Free energy of the Ising model with four-spin terms on the medial trellis lattice

The infinite medial trellis lattice has sites A to E in each cell (x,y). The bonds are A–B, A–B(1,0), A–D(1,−1), A–E(0,−1), B–C, B–C(−1,0), C–D, C–E, D–E, D–E(−1,0) and their translates, where a bare letter means cell 0. Each site has a spin + or −, and δᵢⱼ is 1 for equal spins and 0 otherwise. Likewise tᵢⱼₖₗ = 1 marks four spins whose product is +. The Boltzmann weight has a factor (5/3)^δᵢⱼ for each bond and 3^(tᵢⱼₖₗ) for each set of four sites that form a ring of bonds. Z sums these weights on a box of N sites with free boundaries. Bound p = lim (ln Z)/N, which is −βf per site.

Bounds are rounded outwards (lower ones down, upper ones up), and the gaps between them come from the printed numbers.

Give the states +, − independent probabilities (1/10, 9/10) on A and C; (1/17, 16/17) on B; (1/5, 4/5) on D and E. By Gibbs–Bogoliubov, p is at least any state's entropy plus its mean log weight, here 0.3749 + 1.5464 ln(5/3) + 0.1498 ln 3, so p ≥ 1.3294.

Order the sites by y, then x, then letter, and write the weight as a product of one factor W per site, which depends on that site and on a few earlier ones, its shield. Summing over the last site turns its W into a number R(shield), and so on backwards, so each site multiplies Z by between min R and max R. Moving a positive factor from some sites in one W to their translates in another leaves p unchanged, and can make R more even. Each site is numbered 0, and its shield 1, 2, … is the first k of its list, but always includes those before the semicolon, with which it interacts.
A: D(1,−1), E(0,−1); A(−1,0), C(−1,0), D(2,−1), E(1,−1), E(−1,0), D(3,−1), E(2,−1), D(4,−1)
B: A, C(−1,0), B(−1,0), A(−1,0); E(−1,0), D(2,−1), E(1,−1), D(3,−1), E(2,−1), D(−1,0)
C: B; E(−1,0), A, D(2,−1), E(1,−1), D(3,−1), E(2,−1), D(−1,0), E(−2,0), D(4,−1)
D: C, E(−1,0); D(−1,0), E(−2,0), A, D(2,−1), E(1,−1), D(−2,0), E(−3,0), D(3,−1)
E: D, C; A, E(−1,0), D(2,−1), E(1,−1), D(3,−1), E(2,−1), D(−1,0), E(−2,0)
Shield states are listed up to reversing all spins.

With nothing moved, only the sites that interact with site 0 matter.
A: W = (5/3)^(δ₀₁ + δ₀₂), so R(++) = 25/9 + 1 = 34/9, R(+−) = 2×5/3 = 10/3.
B: W = (5/3)^(δ₀₁ + δ₀₂ + δ₀₄) · 3^(t₀₂₃₄), so R(++++) = 125/9 + 1 = 134/9, R(+++−) = R(+−++) = R(+−+−) = 25/9 + 5 = 70/9, R(++−+) = 125/27 + 3 = 206/27, R(++−−) = R(+−−+) = R(+−−−) = 25/3 + 5/3 = 10.
C: W = (5/3)^δ₀₁, and R = 5/3 + 1 = 8/3 always.
D: W = (5/3)^(δ₀₁ + δ₀₂), so R(++) = 25/9 + 1 = 34/9, R(+−) = 2×5/3 = 10/3.
E: W = (5/3)^(δ₀₁ + δ₀₂), so R(++) = 25/9 + 1 = 34/9, R(+−) = 2×5/3 = 10/3.
Hence 10/3 × 206/27 × 8/3 × 10/3 × 10/3 ≤ e^(5p) ≤ 34/9 × 134/9 × 8/3 × 34/9 × 34/9, and 1.324 ≤ p ≤ 1.534.

At k = 1, move factors from 1,2 of A to 0,2 of D; 3,4 of B to 0,1 of B; 2,3 of B to 0,1 of C and 1,2 of E to 0,1 of D.
A: W = (5/3)^(δ₀₁ + δ₀₂) · (7/8)^δ₁₂, so R(++) = 175/72 + 7/8 = 119/36, R(+−) = 2×5/3 = 10/3.
B: W = (5/3)^(δ₀₁ + δ₀₂ + δ₀₄) · 3^(t₀₂₃₄) · (5/4)^(δ₀₁ − δ₃₄) · (3/4)^δ₂₃, so R(++++) = 125/12 + 3/5 = 661/60, R(+++−) = 305/48, R(++−+) = 949/108, R(++−−) = 29/3, R(+−++) = 61/9, R(+−+−) = 325/36, R(+−−+) = 145/16, R(+−−−) = 5/4 + 5 = 25/4.
C: W = (5/3)^δ₀₁ · (4/3)^δ₀₁, and R = 20/9 + 1 = 29/9 always.
D: W = (5/3)^(δ₀₁ + δ₀₂) · (8/7)^(δ₀₁ + δ₀₂), so R(++) = 1600/441 + 1 = 2041/441, R(+−) = 2×40/21 = 80/21.
E: W = (5/3)^(δ₀₁ + δ₀₂) · (7/8)^δ₁₂, so R(++) = 175/72 + 7/8 = 119/36, R(+−) = 2×5/3 = 10/3.
Hence 119/36 × 25/4 × 29/9 × 80/21 × 119/36 ≤ e^(5p) ≤ 10/3 × 661/60 × 29/9 × 2041/441 × 10/3, and 1.346 ≤ p ≤ 1.502.

At k = 3, move factors from 1,2 of A to 0,2 of D; 3,4 of B to 0,1 of B; 2,3 of B to 0,1 of C; 2,4 of B to 0,3 of C; 1,2 of D to 0,2 of C and 1,2 of E to 0,1 of D.
A: W = (5/3)^(δ₀₁ + δ₀₂) · (7/8)^δ₁₂, so R(+++) = R(++−) = 175/72 + 7/8 = 119/36, R(+−+) = R(+−−) = 2×5/3 = 10/3.
B: W = (5/3)^(δ₀₁ + δ₀₂ + δ₀₄) · 3^(t₀₂₃₄) · (19/18)^(δ₀₁ − δ₃₄) · (4/5)^δ₂₃ · (5/6)^δ₂₄, so R(++++) = 9.891, R(+++−) = 2.346 + 4.000 = 6.346, R(++−+) = 6.572, R(++−−) = 8.333 + 1.579 = 9.912, R(+−++) = 7.515, R(+−+−) = 6.713, R(+−−+) = 8.370, R(+−−−) = 6.374.
C: W = (5/3)^δ₀₁ · (5/4)^δ₀₁ · (6/5)^(δ₀₂ + δ₀₃), so R(+++) = 3 + 1 = 4, R(++−) = R(+−+) = 5/2 + 6/5 = 37/10, R(+−−) = 25/12 + 36/25 = 1057/300.
D: W = (5/3)^(δ₀₁ + δ₀₂) · (8/7)^(δ₀₁ + δ₀₂) · (5/6)^δ₁₂, so R(+++) = R(++−) = 3.0234 + 0.8333 ≈ 3.857, R(+−+) = R(+−−) = 2×1.905 = 3.810.
E: W = (5/3)^(δ₀₁ + δ₀₂) · (7/8)^δ₁₂, so R(+++) = R(++−) = 175/72 + 7/8 = 119/36, R(+−+) = R(+−−) = 2×5/3 = 10/3.
Hence, rounding outwards, 119/36 × 6.345 × 1057/300 × 3.809 × 119/36 ≤ e^(5p) ≤ 10/3 × 9.913 × 4 × 3.857 × 10/3, and 1.367 ≤ p ≤ 1.488.

Next, arbitrary moved factors are optimized for each side separately, the lower one by a local search. The upper bound is then the Markov entropy decomposition, which replaces the entropy per site by that of a site given its shield. Gaps are relative to Δ = p − 1.3138, the gain over uniformly random states, which is 0.113 at the midpoint of the best bounds.
k | shield states | p ≥ | p ≤ | gap/Δ | time
1 | 15 | 1.372 | 1.491 | 105% | 0.2 s
2 | 16 | 1.375 | 1.481 | 94% | 0.2 s
3 | 24 | 1.387 | 1.478 | 81% | 0.2 s
4 | 40 | 1.389 | 1.464 | 66% | 0.3 s
6 | 160 | 1.401 | 1.452 | 45% | 0.6 s
8 | 640 | 1.404 | 1.448 | 39% | 3 s
10 | 2,560 | 1.407 | 1.447 | 35% | 33 s

At k = 6, the upper bound is 1.534 with nothing moved, no better with one-site factors, 1.453 with pairs, no better with triples and 1.452 with four-site factors, as with all factors.

The local distribution that attains the k = 10 upper bound has, uncertified, ⟨δᵢⱼ⟩ = 0.687 and ⟨tᵢⱼₖₗ⟩ = 0.861, against 0.773 and 0.749 in the product state.